Sums of squares for a spin-½ chain of period two with ZZ, XX and Z terms

Each cell n ∈ ℤ has two spins ½, with Pauli matrices (Xₙ, Yₙ, Zₙ) and (X′ₙ, Y′ₙ, Z′ₙ), and

H = Σₙ [Z′ₙZₙ₊₁ − 2 XₙX′ₙ − 0.5 Zₙ].

Bound the ground-state energy per cell, e, by writing H as a constant plus squares.

Bounds are rounded outwards (lower ones down, upper ones up). Gaps come from the printed numbers.

Term by term, e ≥ −3.5. Anticommuting terms do better: (Z′₁Z₂ − 2X₁X′₁)² = 5, which leaves −0.5Z₁, so e ≥ −0.5 − √5 ≥ −2.737.

A square A†A has a nonnegative mean, and a Pauli string's lies in [−1, 1]. Write ≃ for equality once summed over translates.
A = 5 − Z₂ + 2Z′₁Z₂ − 4X₂X′₂ has A†A = 46 − 4Z′₁ − 10Z₂ + 20Z′₁Z₂ − 40X₂X′₂ ≃ 46 − 10Z₁ − 4Z′₁ − 40X₁X′₁ + 20Z′₁Z₂.
The summand of H is then ≃ 0.05 A†A − 2.3 + 0.2 Z′₁, so e ≥ −2.3 − 0.2 = −2.5.

A better choice:
B = 8 + iX₁Y′₁ − 8X₂X′₂ − 3iY₂X′₂ + 3Z′₂Z₃ has B†B = 147 − 48Z₂ − 128X₂X′₂ + 48Z′₂Z₃ + 18Y₂Y′₂Z₃ − 6X₁Y′₁Y₂X′₂ ≃ 147 − 48Z₁ − 128X₁X′₁ + 48Z′₁Z₂ + 18Y₁Y′₁Z₂ − 6X₁Y′₁Y₂X′₂.
C = 5Z′₁ + 8Z₂ − iX₁Y′₁ − 2Y₁Y′₁ − 6iY₂X′₂ has C†C = 130 + 4Z₁ − 10X₁X′₁ + 80Z′₁Z₂ − 96X₂X′₂ − 32Y₁Y′₁Z₂ + 12X₁Y′₁Y₂X′₂ ≃ 130 + 4Z₁ − 106X₁X′₁ + 80Z′₁Z₂ − 32Y₁Y′₁Z₂ + 12X₁Y′₁Y₂X′₂.
The summand of H is then ≃ 0.0107 B†B + 0.006 C†C − 2.3529 − 0.0104 Z₁ + 0.0056 X₁X′₁ + 0.0064 Z′₁Z₂ − 0.0006 Y₁Y′₁Z₂ − 0.0078 X₁Y′₁Y₂X′₂, so e ≥ −2.3837, after subtracting the sizes of the leftover strings.

Matrix-product states of bond dimension χ give e ≤ −2.30684 (χ = 2) and −2.30732 (χ = 4 to 32). From its unrounded means, the best has ⟨B†B⟩ = 3.56 and ⟨C†C⟩ = 2.26. With their weights these contribute 0.0381 + 0.0136 = 0.0517 to its excess of about 0.0764 over −2.3837, and the leftover strings the rest. The best product state found has −2.08167, which puts the correlation energy at about 0.22565. Gaps to −2.30732 below are fractions of that.

A semidefinite program finds the best squares built from all strings, of limited length, in a window of sites (ordered 1, 1′, 2, …), with leftover terms of H bounded by their size:

most factors | most sites spanned | window | strings | e ≥ | gap | time
1 | 1 | 4 | 13 | −3.062 | 334% | 0.01 s
1 | 1 | 12 | 37 | −3.062 | 334% | 0.01 s
2 | 2 | 4 | 40 | −2.370 | 28% | 0.02 s
2 | 2 | 10 | 112 | −2.326 | 8.3% | 0.04 s
2 | 3 | 6 | 100 | −2.320 | 5.6% | 0.03 s
3 | 3 | 4 | 112 | −2.370 | 28% | 0.03 s
3 | 3 | 6 | 208 | −2.318 | 4.7% | 0.07 s
2 | 3 | 10 | 184 | −2.3141 | 3.0% | 0.06 s
3 | 3 | 8 | 304 | −2.3095 | 0.97% | 0.2 s
3 | 3 | 12 | 496 | −2.30767 | 0.16% | 0.6 s
3 | 4 | 6 | 397 | −2.318 | 4.7% | 0.2 s
4 | 4 | 6 | 640 | −2.318 | 4.7% | 0.9 s
4 | 4 | 8 | 1024 | −2.3094 | 0.92% | 3 s

So −2.30767 ≤ e ≤ −2.30732. The lower bound comes from the row (3, 3, 12), by a separate certificate that is not printed.

uncertified mean | best row's optimum | trial state
Z′ₙZₙ₊₁ | −0.461 | −0.460
XₙX′ₙ | 0.774 | 0.774
Zₙ | 0.596 | 0.597
YₙY′ₙZₙ₊₁ | 0.403 | 0.404
XₙY′ₙYₙ₊₁X′ₙ₊₁ | 0.139 | 0.139